# Finding the square that refutes an approximate density matrix: one C–O π bond and four lone pairs of carbonyl fluoride with the three bonds at C each 8° out of plane

Carbonyl fluoride (CF₂O, SMILES O=C(F)F, with its heavy atoms numbered from the left), with the three bonds at C each 8° out of plane. Bond lengths in Å: O–C 1.16. We keep 10 electrons in 6 localized RHF/6-31G* orbitals, and freeze the other 22. Filled in the mean field: 1 = sp(F4), 2 = p(F3), 3 = p(F4), 4 = p′(F4), 5 = π(O–C). Empty: 6 = π*(O–C). Only the repulsion integrals that round to at least 20 millihartree in size are kept, and the mean field of the others is included in h.

H = Σ h_pq E_pq + ½ Σ (pq|rs) (E_pq E_rs − δ_qr E_ps), where E_pq = a†_p↑ a_q↑ + a†_p↓ a_q↓. It is defined by these rounded integrals, in units of 10 millihartree, with h_pq = h_qp and (pq|rs) = (qp|rs) = (rs|pq). Any others are zero.
h11 = −631, h22 = −365, h33 = −574, h44 = −579, h55 = −337, h66 = −339, h15 = −1, h16 = −2, h23 = −3, h24 = −1, h25 = −6, h26 = 2, h35 = −6, h36 = −43, h56 = 32
(11|11) = 101, (11|22) = 23, (11|33) = 83, (11|44) = 84, (11|55) = 24, (11|66) = 32, (22|22) = 87, (22|33) = 26, (22|44) = 26, (22|55) = 28, (22|66) = 36, (33|33) = 87, (33|44) = 80, (33|55) = 28, (33|66) = 36, (44|44) = 90, (44|55) = 27, (44|66) = 34, (55|55) = 62, (55|66) = 53, (66|66) = 56
(13|13) = 13, (14|14) = 14, (26|26) = 4, (34|34) = 4, (36|36) = 4, (56|56) = 15
(11|16) = 2, (11|36) = 12, (11|56) = −4, (22|26) = 11, (22|36) = −2, (22|56) = −5, (33|26) = −2, (33|36) = 11, (33|56) = −5, (44|26) = −2, (44|36) = 10, (44|56) = −5, (55|26) = −4, (55|36) = −4, (55|56) = 9, (66|26) = −4, (66|36) = −4, (66|56) = −2
(13|16) = 3, (25|56) = −2, (35|56) = −2

Proved bounds are rounded outwards. Means, estimates and other approximate numbers below are rounded one at a time, so a list of them can miss its exact total in the last digit, and one that shows as zero may just be small.

Several common approximations to the lowest energy E of 10 electrons aren't the energy of any state, so they can fall below E. When one does, its one- and two-electron density matrices must give a negative mean to some operator that is really nonnegative. The aim is to find a simple one, a square |A|² = A†A, since the same squares are what a rigorous lower bound would need.

## A trial state

H is small enough to diagonalize numerically, so we use the ground state and its energy to choose a short trial state, allowing up to six configurations and 20 determinants in all. For an upper bound, mix these configurations, where |2222↑↓⟩ means a†_1↑ a†_1↓ a†_2↑ a†_2↓ a†_3↑ a†_3↓ a†_4↑ a†_4↓ a†_5↑ a†_6↓ acting on the vacuum, and so on:
φ1 = |222220⟩
φ2 = |222202⟩
φ3 = |2222↑↓⟩ − |2222↓↑⟩
φ4 = |22↑22↓⟩ − |22↓22↑⟩
φ5 = |2↑222↓⟩ − |2↓222↑⟩
φ6 = |220222⟩
The determinant |222220⟩ has the energy −2·631 − 2·365 − 2·574 − 2·579 − 2·337 + 101 + 87 + 87 + 90 + 62 + 4·23 + 4·83 + 4·84 + 4·24 + 4·26 + 4·26 + 4·28 + 4·80 + 4·28 + 4·27 − 2·13 − 2·14 − 2·4 = −2891. By the Slater–Condon rules, the lower triangle of ⟨φi|H + 2891|φj⟩ is
φ1: 0
φ2: 15, 98
φ3: 6, −16, 116
φ4: −2, 4, 12, 124
φ5: −2, 4, 12, 6, 128
φ6: 4, 0, 0, −32, 0, 187
Take ψ = 50 φ1 − 8 φ2 − 4 φ3 + φ4 + φ5 − φ6. Then ⟨ψ|H + 2891|ψ⟩ = −7901 and ⟨ψ|ψ⟩ = 2601, so E ≤ −2891 − 7901/2601 ≤ −2894.03.

## Three approximations

For each excited configuration φk, let v be its matrix element with φ1, d its diagonal element in the matrix above, and s = ⟨φk|φk⟩. Second-order (Epstein–Nesbet) perturbation theory gives it the amplitude −v/d and lowers the energy by v²/d. Treating the excitations as independent solves each 2 × 2 problem with φ1 exactly, which lowers the energy by √((d/2s)² + v²/s) − d/2s. The coupled electron pair approximation CEPA(0) keeps the couplings between the excitations, and solves Σ_l K_kl t_l = −v_k, with K the excited configurations' block of the matrix above. Each excitation then lowers the energy by −v t. We confine all three methods to these configurations, which we picked from the single and double excitations of φ1 in the ground state.

| configuration | v | d | s | second order | independent | CEPA(0) t | −v t |
| --- | --- | --- | --- | --- | --- | --- | --- |
| φ2 | 15 | 98 | 1 | 2.296 | 2.245 | −0.1682 | 2.523 |
| φ3 | 6 | 116 | 2 | 0.310 | 0.309 | −0.0802 | 0.481 |
| φ4 | −2 | 124 | 2 | 0.032 | 0.032 | 0.0235 | 0.047 |
| φ5 | −2 | 128 | 2 | 0.031 | 0.031 | 0.0273 | 0.055 |
| φ6 | 4 | 187 | 1 | 0.086 | 0.086 | −0.01737 | 0.069 |

The energies are about −2893.76 from second-order perturbation theory, −2893.70 from independent excitations and −2894.18 from CEPA(0). Diagonalizing gives E ≈ −2894.14 (computed, not proved), so one of them is too low. Consider CEPA(0).

## Its density matrices

The linear equations make ⟨u|H − E₁|u⟩ stationary, for u = φ1 + Σ t φ and E₁ the energy of φ1, and its value is then Σ v t. So the method's energy is Σ w ⟨u|H|u⟩ for these unnormalized vectors u and weights w, with the amplitudes rounded:
u1 = φ1 − 0.168 φ2 − 0.08 φ3 + 0.024 φ4 + 0.027 φ5 − 0.017 φ6, with w = 1
u2 = φ1, with w = −0.043923
The last weight makes Σ w ⟨u|u⟩ = 1. With these rounded amplitudes, taking the means of all one- and two-electron operators by the same rule gives the energy −2894.18 and the occupations (2.000, 1.999, 1.998, 2.000, 1.931, 0.072), after rounding. Only φ1 has a negative weight. So a square can be negative only if it is smaller on u1 than on φ1, for their lengths.

## The search

Let P_pp = a_p↓ a_p↑ and P_pq = a_q↓ a_p↑ + a_p↓ a_q↑ remove singlet pairs, let R_pq = (√2 a_q↑ a_p↑, a_q↓ a_p↑ + a_q↑ a_p↓, √2 a_q↓ a_p↓) remove a triplet pair, and let S_pq = ½ a_p† σ a_q, with σ the Pauli matrices. Write P12 for P_pq with p = 1 and q = 2, and so on, and sum a vector's square over its components. Squares of the P and R make up the D condition, those of their adjoints the Q condition, and those of the E and S the G condition. In each of the six types P, R, P†, R†, E and S, start from an operator A that annihilates φ1, and an operator B that takes φ1, or another configuration, to the same place as A takes an excited configuration. The mean of |A + cB|² is least at c = −⟨A†B⟩/⟨B†B⟩, where it is ⟨A†A⟩ − ⟨A†B⟩²/⟨B†B⟩. To find such pairs, compute these means for every A that annihilates φ1 and every B of its type that doesn't, apart from the E_pp and S_pp.

Of the 60 pairs with |⟨A†B⟩| > 0.02 and ⟨B†B⟩ > 0.1, the table has the eight with the largest ⟨A†B⟩²/⟨B†B⟩, taking at most two of each type.

| A | B | ⟨A†A⟩ | ⟨A†B⟩ | ⟨B†B⟩ | least mean |
| --- | --- | --- | --- | --- | --- |
| P56 | P55 | 0.0288 | −0.1600 | 0.9590 | 0.0021 |
| P66 | P55 | 0.0285 | −0.1680 | 0.9590 | −0.0009 |
| R26 | R25 | 0.21293 | −0.39936 | 5.78788 | 0.1854 |
| R36 | R35 | 0.21212 | −0.39936 | 5.78707 | 0.1846 |
| P55† | P66† | 0.0282 | −0.1680 | 0.9561 | −0.0013 |
| P56† | P66† | 0.0256 | 0.1600 | 0.9561 | −0.0012 |
| E56 | E65 | 0.08205 | −0.33600 | 1.94036 | 0.0239 |
| S56 | S65 | 0.0423 | 0.2520 | 1.4361 | −0.0019 |

An operator can take part in several excitations, and then it needs a partner for each. So in each type, take up to ten operators from the leading pairs, and try every set of two to four of them that has an A and a B and is connected by means above 0.02 in size. The best set is the one whose matrix of means ⟨X†Y⟩ has the lowest eigenvalue, after a penalty for each extra operator. Of the 69 sets tried, here is the best in each type, unless it has only two operators, with the lower triangle of its matrix of means.

For removing a singlet pair:
P66: 0.0285
P56: 0.0269, 0.0288
P55: −0.1680, −0.1600, 0.9590
Before rounding, its lowest eigenvalue is about −0.0012.

For removing a triplet pair:
R56: 0.0096
R25: −0.1620, 5.7879
R35: −0.1416, −0.0039, 5.7871
Before rounding, its lowest eigenvalue is about 0.0016.

For adding a singlet pair:
P55†: 0.0282
P56†: −0.0269, 0.0256
P66†: −0.1680, 0.1600, 0.9561
Before rounding, its lowest eigenvalue is about −0.0023.

## A negative square

Among the best sets of each type, the most negative eigenvalue is about −0.0023, and comes from adding a singlet pair. Rounding its eigenvector gives the square
|P55† − 0.95 P56† + 0.33 P66†|²
Its matrix elements ⟨u|·|u⟩ in u1 and u2 are about 0.00010 and 0.10890. With their weights these add up to about −0.00468, and exact arithmetic confirms that the sum is negative. In ψ, which is a real state, the same square has the mean 0.00031.

## Result

So it is proved that no state, pure or mixed, has these density matrices: they break the Q condition. The lowest eigenvalues of the whole D, Q and G matrices, in these operators, are about −0.0022, −0.0026 and −0.0038. Imposing all three conditions and minimizing gives a lower bound of about −2894.14 (computed, not proved), which rules out the approximate energy too, by 0.04.

# The same method for one C–O π bond and four lone pairs of carbonyl fluoride with the three bonds at C each 24° out of plane

Carbonyl fluoride (CF₂O, SMILES O=C(F)F, with its heavy atoms numbered from the left), with the three bonds at C each 24° out of plane. Bond lengths in Å: O–C 1.16. We keep 10 electrons in 6 localized RHF/6-31G* orbitals, and freeze the other 22. Filled in the mean field: 1 = sp(F4), 2 = p(F3), 3 = p(F4), 4 = p′(F4), 5 = π(O–C). Empty: 6 = π*(O–C). Only the repulsion integrals that round to at least 20 millihartree in size are kept, and the mean field of the others is included in h.

H = Σ h_pq E_pq + ½ Σ (pq|rs) (E_pq E_rs − δ_qr E_ps), where E_pq = a†_p↑ a_q↑ + a†_p↓ a_q↓. It is defined by these rounded integrals, in units of 10 millihartree, with h_pq = h_qp and (pq|rs) = (qp|rs) = (rs|pq). Any others are zero.
h11 = −640, h22 = −381, h33 = −585, h44 = −586, h55 = −348, h66 = −331, h12 = −1, h13 = −4, h14 = −3, h15 = −3, h16 = −17, h23 = −5, h24 = −2, h25 = −7, h26 = −4, h35 = −7, h36 = −34, h45 = 2, h56 = 21
(11|11) = 99, (11|22) = 26, (11|33) = 84, (11|44) = 85, (11|55) = 26, (11|66) = 30, (22|22) = 89, (22|33) = 28, (22|44) = 28, (22|55) = 29, (22|66) = 33, (33|33) = 89, (33|44) = 81, (33|55) = 29, (33|66) = 33, (44|44) = 90, (44|55) = 29, (44|66) = 32, (55|55) = 59, (55|66) = 55, (66|66) = 57
(13|13) = 14, (14|14) = 14, (26|26) = 2, (34|34) = 4, (36|36) = 2, (56|56) = 17
(11|16) = 5, (11|36) = 9, (11|56) = −3, (22|13) = 2, (22|14) = 2, (22|26) = 9, (22|56) = −4, (33|16) = 3, (33|36) = 9, (33|56) = −4, (44|16) = 3, (44|36) = 8, (44|56) = −4, (55|26) = −3, (55|36) = −3, (55|56) = 7, (66|26) = −3, (66|36) = −3
(13|16) = 2, (25|56) = −2, (35|56) = −2

Several common approximations to the lowest energy E of 10 electrons aren't the energy of any state, so they can fall below E.

## A trial state

H is small enough to diagonalize numerically, so we use the ground state and its energy to choose a short trial state, allowing up to six configurations and 20 determinants in all. For an upper bound, mix these configurations, where |22↑22↓⟩ means a†_1↑ a†_1↓ a†_2↑ a†_2↓ a†_3↑ a†_4↑ a†_4↓ a†_5↑ a†_5↓ a†_6↓ acting on the vacuum, and so on:
φ1 = |222220⟩
φ2 = |222202⟩
φ3 = |22↑22↓⟩ − |22↓22↑⟩
φ4 = |22↑2↓2⟩ − |22↓2↑2⟩
φ5 = |220222⟩
φ6 = |2↑22↓2⟩ − |2↓22↑2⟩
The determinant |222220⟩ has the energy −2·640 − 2·381 − 2·585 − 2·586 − 2·348 + 99 + 89 + 89 + 90 + 59 + 4·26 + 4·84 + 4·85 + 4·26 + 4·28 + 4·28 + 4·29 + 4·81 + 4·29 + 4·29 − 2·14 − 2·14 − 2·4 = −2938. By the Slater–Condon rules, the lower triangle of ⟨φi|H + 2938|φj⟩ is
φ1: 0
φ2: 17, 84
φ3: 6, 4, 110
φ4: 0, −14, −4, 180
φ5: 2, 0, −18, −14, 186
φ6: 0, −14, 0, 10, 0, 180
Take ψ = 100 φ1 − 20 φ2 − 5 φ3 − 2 φ4 − 2 φ5 − φ6. Then ⟨ψ|H + 2938|ψ⟩ = −38198 and ⟨ψ|ψ⟩ = 10464, so E ≤ −2938 − 38198/10464 ≤ −2941.65.

## Three approximations

| configuration | v | d | s | second order | independent | CEPA(0) t | −v t |
| --- | --- | --- | --- | --- | --- | --- | --- |
| φ2 | 17 | 84 | 1 | 3.440 | 3.310 | −0.2054 | 3.492 |
| φ3 | 6 | 110 | 2 | 0.327 | 0.325 | −0.0505 | 0.303 |
| φ4 | 0 | 180 | 2 | 0.000 | 0.000 | −0.018 | 0.000 |
| φ5 | 2 | 186 | 1 | 0.022 | 0.022 | −0.017 | 0.034 |
| φ6 | 0 | 180 | 2 | 0.000 | 0.000 | −0.015 | 0.000 |

The energies are about −2941.79 from second-order perturbation theory, −2941.66 from independent excitations and −2941.83 from CEPA(0). Diagonalizing gives E ≈ −2941.71 (computed, not proved), so two of them are too low. Consider second-order perturbation theory.

## Its density matrices

For u = φ1 + t φk, and E₁ the energy of φ1, ⟨u|H − E₁|u⟩ is 2tv + t²d, which is −v²/d at t = −v/d. So the method's energy is Σ w ⟨u|H|u⟩ for these unnormalized vectors u and weights w, with the amplitudes rounded:
u1 = φ1 − 0.202 φ2, with w = 1
u2 = φ1 − 0.055 φ3, with w = 1
u3 = φ1 − 0.011 φ5, with w = 1
u4 = φ1, with w = −2.046975
With these rounded amplitudes, taking the means of all one- and two-electron operators by the same rule gives the energy −2941.79 and the occupations (2.000, 2.000, 1.994, 2.000, 1.918, 0.088), after rounding. Only φ1 has a negative weight. So a square can be negative only if it is smaller on the other vectors, taken together, than on φ1, for their lengths.

## The search

Of the 23 pairs with |⟨A†B⟩| > 0.02 and ⟨B†B⟩ > 0.1, the table has the eight with the largest ⟨A†B⟩²/⟨B†B⟩, taking at most two of each type.

| A | B | ⟨A†A⟩ | ⟨A†B⟩ | ⟨B†B⟩ | least mean |
| --- | --- | --- | --- | --- | --- |
| P36 | P33 | 0.0937 | −0.1100 | 0.9938 | 0.0815 |
| P66 | P55 | 0.0409 | −0.2020 | 0.9592 | −0.0016 |
| R16 | R13 | 0.2637 | −0.3300 | 5.9811 | 0.2455 |
| R56 | R35 | 0.0189 | 0.3300 | 5.7363 | −0.0001 |
| P36† | P66† | 0.0121 | 0.1100 | 0.9530 | −0.0006 |
| P55† | P66† | 0.0408 | −0.2020 | 0.9530 | −0.0020 |
| E56 | E65 | 0.0816 | −0.4040 | 1.9121 | −0.0038 |
| S56 | S65 | 0.0612 | 0.3030 | 1.4341 | −0.0028 |

Of the 24 sets tried, here is the best in each type, unless it has only two operators, with the lower triangle of its matrix of means.

For adding a singlet pair:
P55†: 0.0408
P36†: 0.0000, 0.0121
P66†: −0.2020, 0.1100, 0.9530
Before rounding, its lowest eigenvalue is about −0.0234.

For moving an electron:
E35: 0.0063
E56: 0.0000, 0.0816
E65: 0.1100, −0.4040, 1.9121
Before rounding, its lowest eigenvalue is about −0.0243.

For moving an electron with a spin matrix:
S35: 0.0047
S56: 0.0000, 0.0612
S65: 0.0825, 0.3030, 1.4341
Before rounding, its lowest eigenvalue is about −0.0182.

## A negative square

Among the best sets of each type, the most negative eigenvalue is about −0.0243, and comes from moving an electron. Rounding its eigenvector gives the square
|−0.94 E35 + E56 + 0.26 E65|²
Its matrix elements ⟨u|·|u⟩ in u1, u2, u3 and u4 are about 0.00673, 0.08719, 0.13541 and 0.13520. With their weights these add up to about −0.04742, and exact arithmetic confirms that the sum is negative. In ψ, which is a real state, the same square has the mean 0.00456.

## Result

So it is proved that no state, pure or mixed, has these density matrices: they break the G condition. The lowest eigenvalues of the whole D, Q and G matrices, in these operators, are about −0.0017, −0.0236 and −0.0243. Imposing all three conditions and minimizing gives a lower bound of about −2941.71 (computed, not proved), which rules out the approximate energy too, by 0.08.

# The same method for one C–O π bond and four lone pairs of carbonyl fluoride with the three bonds at C each 32° out of plane

Carbonyl fluoride (CF₂O, SMILES O=C(F)F, with its heavy atoms numbered from the left), with the three bonds at C each 32° out of plane. Bond lengths in Å: O–C 1.16. We keep 10 electrons in 6 localized RHF/6-31G* orbitals, and freeze the other 22. Filled in the mean field: 1 = s(F4), 2 = p(F3), 3 = p(F4), 4 = p′(F4), 5 = π(O–C). Empty: 6 = π*(O–C). Only the repulsion integrals that round to at least 20 millihartree in size are kept, and the mean field of the others is included in h.

H = Σ h_pq E_pq + ½ Σ (pq|rs) (E_pq E_rs − δ_qr E_ps), where E_pq = a†_p↑ a_q↑ + a†_p↓ a_q↓. It is defined by these rounded integrals, in units of 10 millihartree, with h_pq = h_qp and (pq|rs) = (qp|rs) = (rs|pq). Any others are zero.
h11 = −647, h22 = −396, h33 = −595, h44 = −593, h55 = −356, h66 = −333, h12 = 1, h13 = −6, h14 = −3, h15 = −5, h16 = −14, h23 = 7, h24 = 3, h25 = 8, h26 = 1, h35 = −8, h36 = −19, h45 = 3, h56 = 9
(11|11) = 99, (11|22) = 28, (11|33) = 85, (11|44) = 85, (11|55) = 28, (11|66) = 29, (22|22) = 90, (22|33) = 30, (22|44) = 30, (22|55) = 30, (22|66) = 31, (33|33) = 90, (33|44) = 82, (33|55) = 30, (33|66) = 31, (44|44) = 91, (44|55) = 30, (44|66) = 31, (55|55) = 56, (55|66) = 56, (66|66) = 57
(13|13) = 14, (14|14) = 14, (34|34) = 4, (56|56) = 19
(11|16) = 5, (11|36) = 5, (22|12) = 2, (22|13) = 3, (22|14) = 2, (22|26) = −5, (22|56) = −2, (33|16) = 3, (33|36) = 5, (33|56) = −2, (44|16) = 3, (44|36) = 4, (44|56) = −2, (55|16) = −2, (55|26) = 2, (55|36) = −2, (55|56) = 3, (66|16) = −2, (66|26) = 2, (66|36) = −2, (66|56) = 2

Several common approximations to the lowest energy E of 10 electrons aren't the energy of any state, so they can fall below E.

## A trial state

H is small enough to diagonalize numerically, so we use the ground state and its energy to choose a short trial state, allowing up to six configurations and 20 determinants in all. For an upper bound, mix these configurations, where |22↑2↓2⟩ means a†_1↑ a†_1↓ a†_2↑ a†_2↓ a†_3↑ a†_4↑ a†_4↓ a†_5↓ a†_6↑ a†_6↓ acting on the vacuum, and so on:
φ1 = |222220⟩
φ2 = |222202⟩
φ3 = |22↑2↓2⟩ − |22↓2↑2⟩
φ4 = |2↑22↓2⟩ − |2↓22↑2⟩
φ5 = |↑222↓2⟩ − |↓222↑2⟩
The determinant |222220⟩ has the energy −2·647 − 2·396 − 2·595 − 2·593 − 2·356 + 99 + 90 + 90 + 91 + 56 + 4·28 + 4·85 + 4·85 + 4·28 + 4·30 + 4·30 + 4·30 + 4·82 + 4·30 + 4·30 − 2·14 − 2·14 − 2·4 = −2980. By the Slater–Condon rules, the lower triangle of ⟨φi|H + 2980|φj⟩ is
φ1: 0
φ2: 19, 63
φ3: 0, −16, 146
φ4: 0, 16, −14, 148
φ5: 0, −10, 0, −6, 260
Take ψ = 100 φ1 − 29 φ2 − 3 φ3 + 3 φ4 − φ5. Then ⟨ψ|H + 2980|ψ⟩ = −60171 and ⟨ψ|ψ⟩ = 10879, so E ≤ −2980 − 60171/10879 ≤ −2985.53.

## Three approximations

| configuration | v | d | s | second order | independent | CEPA(0) t | −v t |
| --- | --- | --- | --- | --- | --- | --- | --- |
| φ2 | 19 | 63 | 1 | 5.73 | 5.29 | −0.3194 | 6.07 |
| φ3 | 0 | 146 | 2 | 0.00 | 0.00 | −0.032 | 0.00 |
| φ4 | 0 | 148 | 2 | 0.00 | 0.00 | 0.031 | 0.00 |
| φ5 | 0 | 260 | 2 | 0.00 | 0.00 | −0.012 | 0.00 |

The energies are about −2985.73 from second-order perturbation theory, −2985.29 from independent excitations and −2986.07 from CEPA(0). Diagonalizing gives E ≈ −2985.58 (computed, not proved), so two of them are too low. Consider second-order perturbation theory.

## Its density matrices

For u = φ1 + t φk, and E₁ the energy of φ1, ⟨u|H − E₁|u⟩ is 2tv + t²d, which is −v²/d at t = −v/d. So the method's energy is Σ w ⟨u|H|u⟩ for these unnormalized vectors u and weights w, with the amplitudes rounded:
u1 = φ1 − 0.302 φ2, with w = 1
u2 = φ1, with w = −0.091204
With these rounded amplitudes, taking the means of all one- and two-electron operators by the same rule gives the energy −2985.73 and the occupations (2.000, 2.000, 2.000, 2.000, 1.818, 0.182), after rounding. Only φ1 has a negative weight. So a square can be negative only if it is smaller on u1 than on φ1, for their lengths.

## The search

The table has all four pairs with |⟨A†B⟩| > 0.02 and ⟨B†B⟩ > 0.1.

| A | B | ⟨A†A⟩ | ⟨A†B⟩ | ⟨B†B⟩ | least mean |
| --- | --- | --- | --- | --- | --- |
| P66 | P55 | 0.0912 | −0.3020 | 0.9088 | −0.0092 |
| P55† | P66† | 0.0912 | −0.3020 | 0.9088 | −0.0092 |
| E56 | E65 | 0.1824 | −0.6040 | 1.8176 | −0.0183 |
| S56 | S65 | 0.1368 | 0.4530 | 1.3632 | −0.0137 |

Of the four sets tried, the best in each type has only two operators.

## A negative square

Among the best sets of each type, the most negative eigenvalue is about −0.0165, and comes from moving an electron. Rounding its eigenvector gives the square
|E56 + 0.33 E65|²
Its matrix elements ⟨u|·|u⟩ in u1 and u2 are about 0.001568 and 0.217800. With their weights these add up to about −0.01830, and exact arithmetic confirms that the sum is negative. In ψ, which is a real state, the same square has the mean 0.00643.

## Result

So it is proved that no state, pure or mixed, has these density matrices: they break the G condition. The lowest eigenvalues of the whole D, Q and G matrices, in these operators, are about −0.0083, −0.0083 and −0.0165. Imposing all three conditions and minimizing gives a lower bound of about −2985.58 (computed, not proved), which rules out the approximate energy too, by 0.15.